Band minimum with Rashba spin–orbit coupling, in a hexagonal lattice with plane group p31m

A spin-½ particle in the infinite plane has H = p² + 1.5 p₁σy − 1.5 p₂σx + V, where p₁ and p₂ are the components of −i∇ along ∇x and across it (on the side of ∇y), and

V = −C₁ + 0.4 C₂
C₁ = cos 2x + cos 2y + cos(2x − 2y)
C₂ = sin(3x − 2y) + sin(3x − y) − sin(2x − 3y) − sin(2x + y) − sin(x − 3y) − sin(x + 2y)

The coordinates are the phases bᵢ·r of the cell's reciprocal basis, so ∇² = ∂x² + ∂x∂y + ∂y², with energies in units of ħ²b₁²/2m. Reciprocal vectors G = (h, j) have integer entries, and |G|² = h² + hj + j². Bound its least energy E₁ over all Bloch vectors.

Bounds are rounded outwards (lower ones down, upper ones up), and squared distances are rounded up. Percentages come from the printed numbers.

Term by term V ≥ −(1×3 + 0.4×6) = −5.4, and subdividing the cell proves V ≥ v = −3.5. First bound E₀, the least energy of p² + V, whose eigenfunction is positive and so fully symmetric.

function | t = p² | mean square
f₁ = 1 | 0 | 1
f₂ = sin(2x − y) − sin(x − 2y) − sin(x + y) | 3 | 3/2
f₃ = cos 2x + cos 2y + cos(2x − 2y) | 4 | 3/2
f₄ = sin(3x − 2y) + sin(3x − y) − sin(2x − 3y) − sin(2x + y) − sin(x − 3y) − sin(x + 2y) | 7 | 3
f₅ = cos(4x − 2y) + cos(2x − 4y) + cos(2x + 2y) | 12 | 3/2
f₆ = sin(4x − 3y) + sin(4x − y) − sin(3x − 4y) − sin(3x + y) − sin(x − 4y) − sin(x + 3y) | 13 | 3
f₇ = cos 4x + cos 4y + cos(4x − 4y) | 16 | 3/2
f₈ = sin(5x − 3y) + sin(5x − 2y) − sin(3x − 5y) − sin(3x + 2y) − sin(2x − 5y) − sin(2x + 3y) | 19 | 3
f₉ = sin(5x − 4y) + sin(5x − y) − sin(4x − 5y) − sin(4x + y) − sin(x − 5y) − sin(x + 4y) | 21 | 3

C₁f₁ = f₃
C₂f₁ = f₄
Vf₁ = −f₃ + 0.4 f₄
C₁f₃ = (3/2) f₁ + f₃ + f₅ + (1/2) f₇
C₂f₃ = −f₂ − (1/2) f₆ + (1/2) f₈ + (1/2) f₉
Vf₃ = −1.5 f₁ − 0.4 f₂ − f₃ − f₅ − 0.2 f₆ − 0.5 f₇ + 0.2 f₈ + 0.2 f₉

Orthogonal to f₁ and f₃, p² + V ≥ t + v ≥ 1 − 3.5 = −2.5. So E = −2.501 is a lower bound if the Schur complement of p² + V − E on f₁ and f₃ is nonnegative. Each other function lowers that by at most the product of its couplings over t + v − E, which leaves [[a, b], [b, c]], with
a = 2.501 − 0.48/6.001 ≥ 2.421
c = 8.2515 − 0.24/2.001 − 1.5/11.001 − 0.12/12.001 − 0.375/15.001 − 0.12/18.001 − 0.12/20.001 ≥ 7.9475
b = −1.5
As a > 0 and ac ≥ b², E₀ ≥ −2.501. From above, f₁ + u f₃ has energy (−3 u + 4.5 u²)/(1 + 1.5 u²), and u = 0.29 gives E₀ ≤ −0.436. More functions give −0.5203 ≤ E₀ ≤ −0.5202.

Without V the least energy is min [p² − 1.5 |p|] = −0.5625, so E₁ ≥ −4.063. Multiplying the minimizing spinor plane wave by that eigenfunction gives E₁ ≤ E₀ − 0.5625 ≤ −1.082. Completing squares, H = (p₁ + 0.75σy)² + (p₂ − 0.75σx)² − 1.125 + V. A gauge field, even a matrix one, can't bring the kinetic energy below that of the spinor's modulus, so this diamagnetic inequality gives E₁ ≥ E₀ − 1.125 ≥ −1.646. Or give a share s of p² to the spin terms and the rest to V, and add the two parts' least energies. These rows include the best of s = 0.1, 0.2, …, 0.9:

s | spin part ≥ | lattice part ≥ | E₁ ≥
0.3 | −1.875 | −0.757 | −2.632
0.5 | −1.125 | −1.042 | −2.167
0.7 | −0.804 | −1.503 | −2.307

V's symmetries, with the spin turned to match, and time reversal leave 1/12 of the zone, a triangle with corners Γ = (0, 0), M = (1/2, 0) and K = (1/3, 1/3). Keep 374 spinor waves, and use H ≥ p² − 1.5 |p| − 3.5 on the rest, with |p| ≥ |G| − max |k|, in a Schur complement at energy 0.4, to get a lower matrix. Cut the domain into cells, and let μ be the lower matrix's least eigenvalue at k, which is at most the lowest band there. For any point c, μ − |k − c|² is concave in k, so its least value at the corners bounds the whole cell. With rounded entries, eight triangles give E₁ ≥ −1.293:

corners | μ there | c | squared distance to c | least difference
Γ, (1/4, 0), (1/6, 1/6) | −1.256, −1.281, −1.282 | (0.13, 0.09) | 0.037, 0.012, 0.011 | −1.293
(1/6, 1/6), (1/3, 1/12), (1/4, 1/4) | −1.282, −1.283, −1.276 | (0.25, 0.14) | 0.006, 0.006, 0.013 | −1.289
(1/4, 0), (1/3, 1/12), (1/6, 1/6) | −1.281, −1.283, −1.282 | (0.25, 0.09) | 0.009, 0.007, 0.007 | −1.290
(1/4, 0), (3/8, 0), (1/3, 1/12) | −1.281, −1.284, −1.283 | (0.31, 0.03) | 0.007, 0.004, 0.005 | −1.288
(1/4, 1/4), (1/3, 1/12), K | −1.276, −1.283, −1.265 | (0.33, 0.17) | 0.007, 0.008, 0.028 | −1.293
(1/3, 1/12), (5/12, 1/6), K | −1.283, −1.278, −1.265 | (0.33, 0.17) | 0.008, 0.008, 0.028 | −1.293
(1/3, 1/12), M, (5/12, 1/6) | −1.283, −1.284, −1.278 | (0.42, 0.06) | 0.007, 0.006, 0.012 | −1.290
(3/8, 0), M, (1/3, 1/12) | −1.284, −1.284, −1.283 | (0.42, 0.03) | 0.005, 0.005, 0.006 | −1.289

Ritz's value at (7/16, 0), found by the bisection below, gives E₁ ≤ −1.283749. The slack is the distance to the best upper bound, as a share of E₀ − E₁ ≈ 0.764. Now bisect the worst cell repeatedly, each half keeping its parent's bound if that is better. Here the corner values and distances aren't rounded.

method | E₁ ≥ | slack | time
diamagnetic | −1.646 | 47% | –
sharing, s = 0.5 | −2.167 | 116% | –
one triangle | −1.346 | 8.1% | 0.3 s
eight triangles | −1.2919 | 1.1% | 3.0 s
30 triangles | −1.2849 | 0.15% | 11 s
120 triangles | −1.283755 | 0.00079% | 43 s

So −1.283755 ≤ E₁ ≤ −1.283749. At Γ the band is at least −1.256, so the minimum isn't there. The spin terms gain between 1.35 and 1.36 times what they do without V. At other couplings:

spin–orbit terms times | E₀ − E₁ | without V | a near-best k
0.5 | [0.182, 0.183] | 0.141 | (0.23, 0.21)
1 | [0.763, 0.764] | 0.563 | (0.44, 0)
1.5 | [1.713, 1.714] | 1.266 | (0.43, 0.15)